Blume–Capel model on the square lattice, with J₁, J₂, J₃ and D

The infinite square lattice consists of the integer points (x, y), with metric R² = x² + y². Each site has a spin S = 0 or ±1, and H = Σ J SᵢSⱼ + Σ D Sᵢ², counting each pair once, with couplings labelled by symmetry class.

class | R² | example | pairs per site
1 | 1 | (0,0) to (1,0) | 2
2 | 2 | (0,0) to (1,1) | 2
3 | 4 | (0,0) to (2,0) | 2

Bound the ground-state energy per site, E₀, for (J₁, J₂, J₃, D) = (−6, −3, 5, 2), (−4, 1, 2, 4), (3, 2, 1, −1), (−12, 5, 5, 3), (4, 3, −1, 3), (20, 5, 5, 19) and (−10, 5, 6, 12).

With spatial averages Q = ⟨S²⟩ and C = ⟨SᵢSⱼ⟩, the energy per site is E = 2J₁C₁ + 2J₂C₂ + 2J₃C₃ + DQ. An inequality that holds in every state of a small cluster can be averaged over all the cluster's symmetry images. That makes it a linear constraint on these moments in any configuration, periodic or not. Below, a, b, c, … are the values on a cluster's sites, in order, and brackets give the classes of their pairs. Each step adds a constraint that the last optimum violates, and minimizes E again. The steps were picked from a wider search, with the final certificate known.

For (−6, −3, 5, 2), E = 2Q − 12C₁ − 6C₂ + 10C₃. Term by term, E ≥ −28 at the moments (Q, C₁, C₂, C₃) = (0, 1, 1, −1).
On the pair a (0,0), b (1,0) [in class 1], the integer N = a−b has ⟨N⟩ = 0 and ⟨N²⟩ = 2Q − 2C₁, so N(N−1) ≥ 0 gives L₁ = Q − C₁ ≥ 0. It was −1 at the last optimum; now linear programming gives E ≥ −26 at (1, 1, 1, −1).
On the straight row a (0,0), b (1,0), c (2,0) [ab, bc in class 1; ac in 3], (a−2b+c)(a−2b+c−1) ≥ 0 gives L₂ = 3Q − 4C₁ + C₃ ≥ 0. It was −2; now E ≥ −20 at (1, 1/2, 1, −1).
On (0,0), (2,0), (1,1) [ac, bc in 2; ab in 3], (2c−a−b)(2c−a−b−1) ≥ 0 gives L₃ = 3Q − 4C₂ + C₃ ≥ 0. It was −2; now E ≥ −17 at (1, 1/2, 1/2, −1).
On the sites of L₂, −ab + ac − bc ≥ −1 in all 3³ states, so L₄ = 1 − 2C₁ + C₃ ≥ 0. It was −1; now E ≥ −11 at (1, 0, 1/2, −1).
On the sites of L₃, ab − ac − bc ≥ −1 in all 3³ states, so L₅ = 1 − 2C₂ + C₃ ≥ 0. It was −1; now E ≥ −28/3 at (1/3, 0, 0, −1).
On the sites of L₂, a² + c² − ab + 2ac − bc ≥ 0 in all 3³ states, so L₆ = Q − C₁ + C₃ ≥ 0. It was −2/3; now E ≥ −8 at (3/5, 2/5, 2/5, −1/5).
The certificate is E + 8 = 5L₄ + 3L₅ + 2L₆, in which no term is negative. From above, a search of periodic cells suggests S = −1 where x − y ≡ 0, 1 mod 4; otherwise S = +1 (4-site cell). Per cell SᵢSⱼ sums to 0 over 8, 0 over 8 and −8 over 8 pairs, and the moments are (1, 0, 0, −1), so E₀ = −8.
Relative to the ordering energy (a uniformly random configuration’s energy minus this one’s), 4/3 + 8 = 28/3, the gap went 214%, 193%, 129%, 96%, 32%, 14%, 0, and dropping one constraint reopens it to 36% (L₄), 32% (L₅) or 14% (L₆). The simpler choice of S = −1 everywhere has moments (1, 1, 1, 1), so the certificate's nonzero term is L₆ = 1, and it lies 2·1 = 2 above the lower bound.

For (−4, 1, 2, 4), E = 4Q − 8C₁ + 2C₂ + 4C₃. With L₁ to L₆, E ≥ −18/5 at (3/5, 2/5, −1, −1/5).
On a (−1,0), b (0,0), c (1,0), d (0,1) [ab, bc, bd in 1; ad, cd in 2; ac in 3], a² + b² + c² − 2ab + 2ac + ad − 2bc − bd + cd ≥ 0 in all 3⁴ states, so L₇ = 3Q − 5C₁ + 2C₂ + 2C₃ ≥ 0. It was −13/5; now E ≥ −1 at (3/5, 2/5, 3/10, −1/5).
The certificate is E + 1 = L₄ + L₆ + L₇. Take S = −1 where x − y ≡ 0, 1 mod 6; S = +1 for 3, 4; otherwise S = 0 (6-site cell). Per cell SᵢSⱼ sums to 4 over 12, 2 over 12 and −4 over 12 pairs, and the moments are (2/3, 1/3, 1/6, −1/3), so E₀ = −1.
Relative to the ordering energy, 8/3 + 1 = 11/3, the gap went 71%, 0, and dropping one constraint reopens it to 14% (L₄), 9.1% (L₆) or 71% (L₇). The simpler choice of S = 0 everywhere has moments (0, 0, 0, 0), so the certificate's nonzero term is L₄ = 1, and it lies 1 above the lower bound.

For (3, 2, 1, −1), E = −Q + 6C₁ + 4C₂ + 2C₃. With L₁ to L₇, E ≥ −13 at (1, −1, −1, −1).
On (0,0), (1,0), (0,1) [ab, ac in 1; bc in 2], ab + ac + bc ≥ −1 in all 3³ states, so L₈ = 1 + 2C₁ + C₂ ≥ 0. It was −2; now E ≥ −61/9 at (1, −1/9, −7/9, −1).
On the sites of L₃, ab + ac + bc ≥ −1 in all 3³ states, so L₉ = 1 + 2C₂ + C₃ ≥ 0. It was −14/9; now E ≥ −6 at (1, −1/2, 0, −1).
On the sites of L₂, ab + ac + bc ≥ −1 in all 3³ states, so L₁₀ = 1 + 2C₁ + C₃ ≥ 0. It was −1; now E ≥ −5 at (1, −1/3, −1/3, −1/3).
On the centred square a (0,−1), b (−1,0), c (0,0), d (1,0), e (0,1), add these lines, whose means follow the arrows:
  ac + bc + cd + ce → 4C₁
  ab + ad + be + de → 4C₂
  ae + bd → 2C₃
Over 3⁵ states the least sum is −2, so L₁₁ = 1 + 2C₁ + 2C₂ + C₃ ≥ 0. It was −2/3; now E ≥ −4 at (1, −1/2, 0, 0).
The certificate is E + 4 = L₈ + (1/2)L₁₀ + (3/2)L₁₁ + (1 − Q). Take S = −1 where 2x + y ≡ 0, 1 mod 4; otherwise S = +1 (4-site cell). Per cell SᵢSⱼ sums to −4 over 8, 0 over 8 and 0 over 8 pairs, which matches the optimum, so E₀ = −4.
Relative to the ordering energy, −2/3 + 4 = 10/3, the gap went 270%, 83%, 60%, 30%, 0, and dropping one constraint reopens it to 30% (L₈), 10% (L₁₀) or 30% (L₁₁). For general couplings the multipliers are J₁ − 2J₃ on L₈, (J₁ − 2J₂ + 2J₃)/2 on L₁₀, (2J₂ + 2J₃ − J₁)/2 on L₁₁ and −D on (1 − Q). Varying J₂ alone, the proof holds for 1/2 ≤ J₂ ≤ 5/2. Below 1/2 the structure is beaten by S = −1 where x + y ≡ 0 mod 2; otherwise S = +1 (2-site √2×√2 cell), with moments (1, −1, 1, 1). Above 5/2 it is beaten by S = −1 where y ≡ 0 mod 2; otherwise S = +1 (2-site cell), with moments (1, 0, −1, 1).

For (−12, 5, 5, 3), E = 3Q − 24C₁ + 10C₂ + 10C₃. With L₁ to L₁₁, E ≥ −35/3 at (1, 1/3, −1/3, −1/3).
On the sites of L₁₁, add:
  2c² + a² + b² + d² + e² → 6Q
  −3(ac + bc + cd + ce) → −12C₁
  2(ab + ad + be + de) → 8C₂
  2(ae + bd) → 4C₃
Over 3⁵ states the least sum is 0, so L₁₂ = 3Q − 6C₁ + 4C₂ + 2C₃ ≥ 0. It was −1; now E ≥ −28/3 at (1, 1/6, −1/6, −2/3).
On the sites of L₁₁, add:
  −(ac + bc + cd + ce) → −4C₁
  ab + ad + be + de → 4C₂
  ae + bd → 2C₃
Over 3⁵ states the least sum is −2, so L₁₃ = 1 − 2C₁ + 2C₂ + C₃ ≥ 0. It was −1/3; now E ≥ −9 at (1, 1/2, 0, 0).
The certificate is E + 9 = 5L₄ + 2L₁₂ + L₁₃ + 3(1 − Q). Take S = −1 where y ≡ 0, 1 mod 4; otherwise S = +1 (4-site cell). Per cell SᵢSⱼ sums to 4 over 8, 0 over 8 and 0 over 8 pairs, which matches the optimum, so E₀ = −9.
Relative to the ordering energy, 2 + 9 = 11, the gap went 24%, 3.0%, 0, and dropping one constraint reopens it to 23% (L₄), 18% (L₁₂) or 3.0% (L₁₃). As C₃ = L₄ − L₁₂ + 2L₁₃ − 3(1 − Q), any configuration within ε of E₀ has −ε ≤ C₃ ≤ 2ε.

For (4, 3, −1, 3), E = 3Q + 8C₁ + 6C₂ − 2C₃. With L₁ to L₁₃, E ≥ −52/7 at (0, −1/7, −5/7, 1).
On (0,0), (2,0) [in class 3], (a−b)(a−b−1) ≥ 0 gives L₁₄ = Q − C₃ ≥ 0. It was −1; now E ≥ −5 at (1, 0, −1, 1).
The certificate is E + 5 = 4L₈ + L₉ + 3L₁₄. Take S = −1 where y ≡ 0 mod 2; otherwise S = +1 (2-site cell). Per cell SᵢSⱼ sums to 0 over 4, −4 over 4 and 4 over 4 pairs, which matches the optimum, so E₀ = −5.
Relative to the ordering energy, 2 + 5 = 7, the gap went 35%, 0, and dropping one constraint reopens it to 29% (L₈) or 35% (L₁₄). Dropping just L₉ costs nothing. For general couplings the multipliers are 2J₂ − 4J₃ − 2D on L₈, 2J₂ − J₁ − 2J₃ − D on L₉, J₁ − 2J₂ + 4J₃ + 2D on L₁₁ and D on L₁₄. Varying J₂ alone, the proof holds for 5/2 ≤ J₂ ≤ 3.

For (20, 5, 5, 19), E = 19Q + 40C₁ + 10C₂ + 10C₃. With L₁ to L₁₄, E ≥ −20 at (0, −1/2, 0, 0).
On the sites of L₂, a² + 2b² + c² + 3ab + 2ac + 3bc ≥ 0 in all 3³ states, so L₁₅ = 2Q + 3C₁ + C₃ ≥ 0. It was −3/2; now E ≥ −7 at (1/3, −1/3, −1/3, 1/3).
On the sites of L₁₁, add:
  6c² + a² + b² + d² + e² → 10Q
  5(ac + bc + cd + ce) → 20C₁
  2(ab + ad + be + de) → 8C₂
  2(ae + bd) → 4C₃
Over 3⁵ states the least sum is 0, so L₁₆ = 5Q + 10C₁ + 4C₂ + 2C₃ ≥ 0. It was −7/3; now E ≥ −28/9 at (8/9, −7/9, 5/9, 5/9).
On a (0,0), b (1,0), c (2,0), d (0,1), e (1,1), f (2,1), g (0,2), k (2,2), add:
  a² + b² + c² + d² + e² + f² → 6Q
  2(ab + ad + bc + be + cf + de + ef) + dg + fk → 16C₁
  ae + bd + bf + ce → 4C₂
  ac + ag + ck + df → 4C₃
Over 3⁸ states the least sum is −2, so L₁₇ = 1 + 3Q + 8C₁ + 2C₂ + 2C₃ ≥ 0. It was −1/3; now E ≥ −7/3 at (2/3, −2/3, 1/2, 2/3).
The certificate is E + 7/3 = (8/3)L₁₅ + (4/3)L₁₆ + (7/3)L₁₇. Take S = −1 where x − y ≡ 0 mod 3; S = +1 for 1; otherwise S = 0 (3-site cell). Per cell SᵢSⱼ sums to −2 over 6, 1 over 6 and −2 over 6 pairs, and the moments are (2/3, −1/3, 1/6, −1/3), so E₀ = −7/3.
Relative to the ordering energy, 38/3 + 7/3 = 15, the gap went 118%, 31%, 5.2%, 0, and dropping one constraint reopens it to 4.4% (L₁₅), 15% (L₁₆) or 5.2% (L₁₇). The simpler choice of S = −1 where x + y ≡ 0 mod 2; otherwise S = +1 (2-site √2×√2 cell) has moments (1, −1, 1, 1), so the certificate's nonzero term is L₁₆ = 1, and it lies (4/3)·1 = 4/3 above the lower bound.

For (−10, 5, 6, 12), E = 12Q − 20C₁ + 10C₂ + 12C₃. With L₁ to L₁₇, E ≥ −5/3 at (2/3, 0, −1/6, −2/3).
On the sites of L₁₁, add:
  a² + b² + d² + e² → 4Q
  −(ac + bc + cd + ce) → −4C₁
  2(ab + ad + be + de) → 8C₂
  2(ae + bd) → 4C₃
Over 3⁵ states the least sum is 0, so L₁₈ = Q − C₁ + 2C₂ + C₃ ≥ 0. It was −1/3; now E ≥ −8/5 at (4/5, 1/5, 0, −3/5).
On a (0,0), b (1,0), c (2,0), d (−1,1), e (0,1), f (1,1), g (2,1), k (3,1), l (0,2), m (1,2), o (2,2), add:
  2f² + a² + b² + c² + e² + g² + l² + m² + o² → 10Q
  −(de + gk) − 2(ab + ae + bc + cg + el + go + lm + mo) − 3(bf + fm) − 4(ef + fg) → −32C₁
  2(af + be + bg + cf + em + fl + fo + gm) + ad + ck + dl + ko → 20C₂
  2(ac + al + bm + co + eg + lo) + df + fk → 14C₃
Over 3¹¹ states the least sum is −6, so L₁₉ = 3 + 5Q − 16C₁ + 10C₂ + 7C₃ ≥ 0. It was −2/5; now E ≥ −24/17 at (12/17, 3/17, 0, −9/17).
The certificate is E + 24/17 = (103/17)L₆ + (16/17)L₁₂ + (13/17)L₁₈ + (8/17)L₁₉. Take S = −1 where 3x + 2y ≡ 0, 1, 3, 10 mod 12; S = +1 for 4, 6, 7, 9; otherwise S = 0 (12-site cell). Per cell SᵢSⱼ sums to 4 over 24, 0 over 24 and −12 over 24 pairs, and the moments are (2/3, 1/6, 0, −1/2), so −24/17 ≤ E₀ ≤ −4/3. The gap, (8/17)·(1/6) = 4/51, comes from L₁₉ = 1/6. The search did not close it.
Relative to the ordering energy, 8 + 4/3 = 28/3, the gap went 3.6%, 2.9%, 0.84%, and dropping one constraint widens it to 15% (L₆), 2.9% (L₁₂), 3.6% (L₁₈) or 2.9% (L₁₉). The simpler choice of S = −1 where x − y ≡ 0, 1 mod 6; S = +1 for 3, 4; otherwise S = 0 (6-site cell) has moments (2/3, 1/3, 1/6, −1/3), so the certificate's nonzero terms are L₁₈ = 1/3 and L₁₉ = 1/3, and it lies (13/17)·(1/3) + (8/17)·(1/3) = 7/17 above the lower bound.

The searches whose results were kept took 0.6 s.